Ising model on the flattened diamond lattice, with J₁, J₂, J₃, Y and h

The infinite flattened diamond lattice has sites (0,0,0), (1,1,1), repeated with periods (0,0,4), (2,0,2) and (0,2,2), with metric R² = 7x² + 7y² + z². Each site has a spin σ = ±1, and H = Σ J σᵢσⱼ + Σ Y σᵢσⱼσₖσₗ − Σ h σᵢ, counting each pair once, with couplings labelled by symmetry class. Y acts on every image of the parallelogram (0,0,0), (1,1,1), (0,0,4), (1,1,5) (2 per site).

class | R² | example | pairs per site
1 | 15 | (0,0,0) to (1,1,1) | 2
2 | 16 | (0,0,0) to (0,0,4) | 1
3 | 23 | (0,0,0) to (−1,1,3) | 2

Bound the ground-state energy per site, E₀, for (J₁, J₂, J₃, Y, h) = (10, 6, 1, 1, 1), (−20, 9, 13, −1, 11) and (20, 7, 5, −2, 100).

With spatial averages M = ⟨σ⟩, C = ⟨σᵢσⱼ⟩ and U = ⟨σᵢσⱼσₖσₗ⟩, the energy per site is E = 2J₁C₁ + J₂C₂ + 2J₃C₃ + 2YU − hM. An inequality that holds in every state of a small cluster can be averaged over all the cluster's symmetry images. That makes it a linear constraint on these moments in any configuration, periodic or not. Below, a, b, c, … are the values on a cluster's sites, in order, and brackets give the classes of their pairs. Each step adds a constraint that the last optimum violates, and minimizes E again. The steps were picked from a wider search, with the final certificate known.

For (10, 6, 1, 1, 1), E = −M + 20C₁ + 6C₂ + 2C₃ + 2U. Term by term, E ≥ −31 at the moments (M, C₁, C₂, C₃, U) = (1, −1, −1, −1, −1).
On the pair a (0,0,0), b (0,0,4) [in class 2], L₁ = ⟨(1−a)(1−b)⟩ = 1 − 2M + C₂ ≥ 0. It was −2 at the last optimum; now linear programming gives E ≥ −30 at (0, −1, −1, −1, −1).
On the triangle a (0,0,0), b (1,1,1), c (0,0,4) [ab in class 1; ac in 2; bc in 3], ⟨(a+b+c)²⟩ = 3 + 2C₁ + 2C₂ + 2C₃ ≥ 1, as the sum is odd, so L₂ = 1 + C₁ + C₂ + C₃ ≥ 0. It was −2; now E ≥ −26 at (0, −1, −1, 1, −1).
On the tetrahedron a (2,0,2), b (1,−1,−1), c (0,0,0), d (1,1,1) [bc, cd, da in 1; ab in 3], one of a = b, b ≠ c, c ≠ d, d ≠ a must fail. Their failure rates obey (1 − C₃)/2 + 3(1 + C₁)/2 ≥ 1, or L₃ = 2 + 3C₁ − C₃ ≥ 0. It was −2; now E ≥ −19 at (1, −1, 1, −1, −1).
On (0,0,0), (1,1,1) [in class 1], L₄ = ⟨(1−a)(1−b)⟩ = 1 − 2M + C₁ ≥ 0. It was −2; now E ≥ −18 at (0, −1, 1, −1, −1).
On the parallelogram a (0,0,0), b (1,1,1), c (0,0,4), d (1,1,5), add these lines, whose means follow the arrows:
  ab + cd → 2C₁
  abcd → U
Over 2⁴ states the least sum is −1, so L₅ = 1 + 2C₁ + U ≥ 0. It was −2; now E ≥ −15 at (1/5, −3/5, −3/5, 1/5, 1/5).
The certificate is E + 15 = (1/2)L₁ + (11/2)L₂ + (7/2)L₃ + 2L₅, in which no term is negative. From above, a search of periodic cells suggests σ = −1 only where z ≡ 0, 2 mod 5 (10-site cell). Per cell 16 of 20, 8 of 10 and 8 of 20 pairs are antiparallel, which matches the optimum, so E₀ = −15.
Relative to the ordering energy (a uniformly random configuration’s energy minus this one’s), 15, the gap went 107%, 100%, 73%, 27%, 20%, 0, and dropping one constraint reopens it to 1.7% (L₁), 73% (L₂), 47% (L₃) or 20% (L₅). For general couplings the multipliers are (8J₂ + 8Y + h − 4J₁ − 12J₃)/10 on L₁, (4J₁ + 2J₂ + 12J₃ − 8Y − h)/10 on L₂, (4J₁ + 2J₂ − 8J₃ − 8Y − h)/10 on L₃, (2J₁ − 4J₂ + 6J₃ − 4Y + 2h)/5 on L₄ and 2Y on L₅. Varying J₃ alone, the proof holds for 1 ≤ J₃ ≤ 17/12. Above 17/12 the structure is beaten by σ = −1 only where x ≡ 0 mod 2 (2-site cell), with moments (0, −1, 1, −1, 1).

For (−20, 9, 13, −1, 11), E = −11M − 40C₁ + 9C₂ + 26C₃ − 2U. With L₁ to L₅, E ≥ −77 at (0, 1, −1, −1, 1).
On the tetrahedron a (2,0,2), b (1,1,1), c (0,0,0), d (1,−1,−1) [ab, bc, cd in 1; da in 3], one of a = b, b = c, c = d, d ≠ a must fail. Their failure rates obey 3(1 − C₁)/2 + (1 + C₃)/2 ≥ 1, or L₆ = 2 − 3C₁ + C₃ ≥ 0. It was −2; now E ≥ −48 at (1/3, 1/3, −1/3, −1, 1).
On (0,0,0), (−1,1,3) [in class 3], L₇ = ⟨(1−a)(1−b)⟩ = 1 − 2M + C₃ ≥ 0. It was −2/3; now E ≥ −320/7 at (1/7, 3/7, −5/7, −5/7, 1).
On the sites of L₅, add:
  −2(a + b + c + d) → −8M
  ab + cd → 2C₁
  ac + bd → 2C₂
  2bc → 2C₃
  −2abcd → −2U
Over 2⁴ states the least sum is −4, so L₈ = 2 − 4M + C₁ + C₂ + C₃ − U ≥ 0. It was −4/7; now E ≥ −312/7 at (1/7, 3/7, −5/7, −5/7, 3/7).
The certificate is E + 312/7 = (5/14)L₁ + (93/14)L₂ + (227/14)L₆ + (8/7)L₇ + 2L₈. Take σ = −1 only where z ≡ 0, 1, 2 mod 7 (14-site cell). Per cell 8 of 28, 12 of 14 and 24 of 28 pairs are antiparallel, which matches the optimum, so E₀ = −312/7.
Relative to the ordering energy, 312/7, the gap went 73%, 7.7%, 2.6%, 0, and dropping one constraint reopens it to 0.40% (L₁), 9.9% (L₂), 73% (L₆), 1.7% (L₇) or 2.6% (L₈). The simpler choice of σ = −1 only where x + y − z ≡ 0, 1 mod 8 (4-site cell) has moments (0, 1/2, −1, −1/2, 1), so the certificate's nonzero term is L₇ = 1/2, and it lies (8/7)·(1/2) = 4/7 above the lower bound.

For (20, 7, 5, −2, 100), E = −100M + 40C₁ + 7C₂ + 10C₃ − 4U. With L₁ to L₈, E ≥ −51 at (1/3, −1/3, −1/3, −1/3, −1/3).
On a (0,0,0), b (1,1,1), c (2,0,2), d (0,0,4), e (1,1,5), add:
  −c − 2a − 3(b + d + e) → −12M
  2de + ab + bc → 4C₁
  2be + ad → 3C₂
  2(bd + ce) → 4C₃
  cd − ac → 0, in a further class 4, with R² = 32
  −abde → −U
Over 2⁵ states the least sum is −6, so L₉ = 6 − 12M + 4C₁ + 3C₂ + 4C₃ − U ≥ 0. It was −4/3; now E ≥ −50 at (1/2, 0, 0, 0, 0).
On a (1,−1,−1), b (0,0,0), c (1,1,1), d (2,0,2), e (1,−1,3), f (0,0,4), add:
  −2(c + d) − 6(a + f) − 7(b + e) → −30M
  3(ab + ef) + bc + cd + de → 9C₁
  3(ae + bf) → 6C₂
  4be + 2(ad + cf) → 8C₃
  bd + ce − (ac + df) → 0, in class 4
  −3abef → −3U
Over 2⁶ states the least sum is −14, so L₁₀ = 14 − 30M + 9C₁ + 6C₂ + 8C₃ − 3U ≥ 0. It was −1; now E ≥ −247/5 at (3/5, 1/5, 1/5, 1/5, 1/5).
The certificate is E + 247/5 = (6/5)L₁ + (162/5)L₄ + 3L₇ + (11/5)L₈ + (3/5)L₁₀. Take σ = −1 only where z ≡ 0 mod 5 (10-site cell). Per cell 8 of 20, 4 of 10 and 8 of 20 pairs are antiparallel, which matches the optimum, so E₀ = −247/5.
Relative to the ordering energy, 247/5, the gap went 3.2%, 1.2%, 0, and dropping one constraint reopens it to 3.2% (L₁), 66% (L₄), 3.2% (L₇), 2.2% (L₈) or 1.2% (L₁₀). As C₁ = 1/5 − (3/5)L₁ − (1/5)L₄ − L₇ − (3/5)L₈ + (1/5)L₁₀, any configuration within ε of E₀ has 1/5 − (1/2)ε ≤ C₁ ≤ 1/5 + (1/3)ε.

The searches whose results were kept took 0.7 s.